Temple and Schur bounds for Ni₄Cu as a cubane with a dangling site

Sites 1, 2, 3, 4 are Ni²⁺ (s = 1); site 5 is Cu²⁺ (s = 1/2). H = Σ J Sᵢ·Sⱼ over 7 bonds (model values, cm⁻¹):
J = 16 on 4–5
J = 10 on 2–4
J = 8 on 3–4
J = 7 on 1–4
J = −4 on 1–2, 1–3, 2–3
Bound E(S), the lowest energy of total spin S, and find the ground state's spin.

Bounds are rounded outwards (lower ones down, upper ones up), and the squared elements w and the terms of Schur's sum are rounded up. Errors and differences come from the printed numbers.

With S(…) summing spins, H is H₀ = −4 S₁·S₃ − 4 S(1,3)·S₂ + 8 S(1,2,3,5)·S₄ plus V = −S₁·S₄ + 2 S₂·S₄ + 8 S₄·S₅. If S(1,3), S(1,2,3) and S(1,2,3,5) have spins a, b and c, H₀ has Kambe's levels ε = −2 b(b+1) − 4 c(c+1) + 4 S(S+1) + 4. Piece by piece,
  2 S₄·S(2,5) ≥ −2×1×(3/2 + 1) = −5
  −S₁·S₄ ≥ −1×1 = −1
  6 S₄·S₅ ≥ −6×(1/2)×(1 + 1) = −6
Pairs in several pieces get their full J: 6 + 2 = 8 on 4–5. So V ≥ −5 − 1 − 6 = −12.

By Weyl, a sector's nth level is at least its nth ε − 12; ρ is this bound for n = 2. Its first Kambe state has ⟨H⟩ = η ≥ E, where each bond of V adds J × projection factors × the dot product of the groups it joins. V's squared elements w to other states follow from 6j symbols, and only nonzero ones are listed. Temple gives E ≥ η − Σw/(ρ − η) if η < ρ. The Schur complement gives E ≥ L if L < ρ and Σ w/(ε − 12 − L) ≤ η − L.

S = 5/2, 9 multiplets: (a, b, c) = (2, 3, 7/2) at ε = −48, (2, 3, 5/2) at −20, (1, 2, 5/2) at −8, (2, 2, 5/2) at −8, …
  η = −48 − 1×(2/7)×(−9/2) + 2×(2/7)×(−9/2) + 8×(1/7)×(−9/2) = −381/7, between −54.4286 and −54.4285, and ρ = −32.
  To (2, 3, 5/2) at −20: w = (−1 + 2 − 3×8)²×20/441 < 24
  To (1, 2, 5/2) at −8: w < 0.4762
  To (2, 2, 5/2) at −8: w = (−1 − 2×2)²×10/63 < 3.969
  Temple: E ≥ −54.4286 − 28.4452/22.4285 ≥ −55.697.
  Schur: L = −55.572 works, as 24/23.572 + 0.4762/35.572 + 3.969/35.572 ≤ 1.0182 + 0.0134 + 0.1116 = 1.1432 ≤ 1.1434.

S = 3/2, 12 multiplets: (a, b, c) = (2, 3, 5/2) at ε = −40, (1, 2, 5/2) at −28, (2, 2, 5/2) at −28, (1, 2, 3/2) at −8, …
  η = −40 − 1×(8/21)×(−7/2) + 2×(8/21)×(−7/2) + 8×(−1/7)×(−7/2) = −112/3, between −37.3334 and −37.3333, and ρ = −40.
  To (1, 2, 5/2) at −28: w < 0.04667
  To (2, 2, 5/2) at −28: w = (−1 − 2×2)²×7/450 < 0.3889
  To (1, 2, 3/2) at −8: w = 21/50 = 0.42
  To (2, 2, 3/2) at −8: w = (−1 − 2×2)²×7/50 = 3.5
  Temple fails, as η ≥ ρ.
  Schur: L = −40.166 works, as 0.04667/0.166 + 0.3889/0.166 + 0.42/20.166 + 3.5/20.166 ≤ 0.2812 + 2.3428 + 0.0209 + 0.1736 = 2.8185 ≤ 2.8326.

Diagonalization certifies −55.20182 ≤ E(5/2) ≤ −55.20181. Errors from that upper end, relative to η − E ≈ −54.4285 + 55.20181 = 0.77331, with Schur and Ritz keeping the lowest Kambe states exactly:
  Weyl: ≥ −60 (620%)
  Temple: ≥ −55.697 (64%)
  1 state: ≥ −55.572 (48%), ≤ −54.4285 (100%)
  2 states: ≥ −55.227 (3.3%), ≤ −55.097 (14%)
  4 states: ≥ −55.2030 (0.15%), ≤ −55.1958 (0.78%)
  6 states: ≥ −55.20187 (<0.01%), ≤ −55.20158 (0.030%)
Second-order perturbation theory, −54.4285 − 24/28 − 0.4762/40 − 3.969/40 ≈ −55.397, is too low by 25% of η − E.

For other spins Weyl gives E(1/2) ≥ −32 from (1, 2, 3/2), E(7/2) ≥ −32 from (2, 3, 7/2), E(9/2) ≥ 4 from (2, 3, 7/2). So S = 5/2 is lowest, by between −40.166 + 55.20181 = 15.03581 and −37.3333 + 55.20182 = 17.86852 cm⁻¹.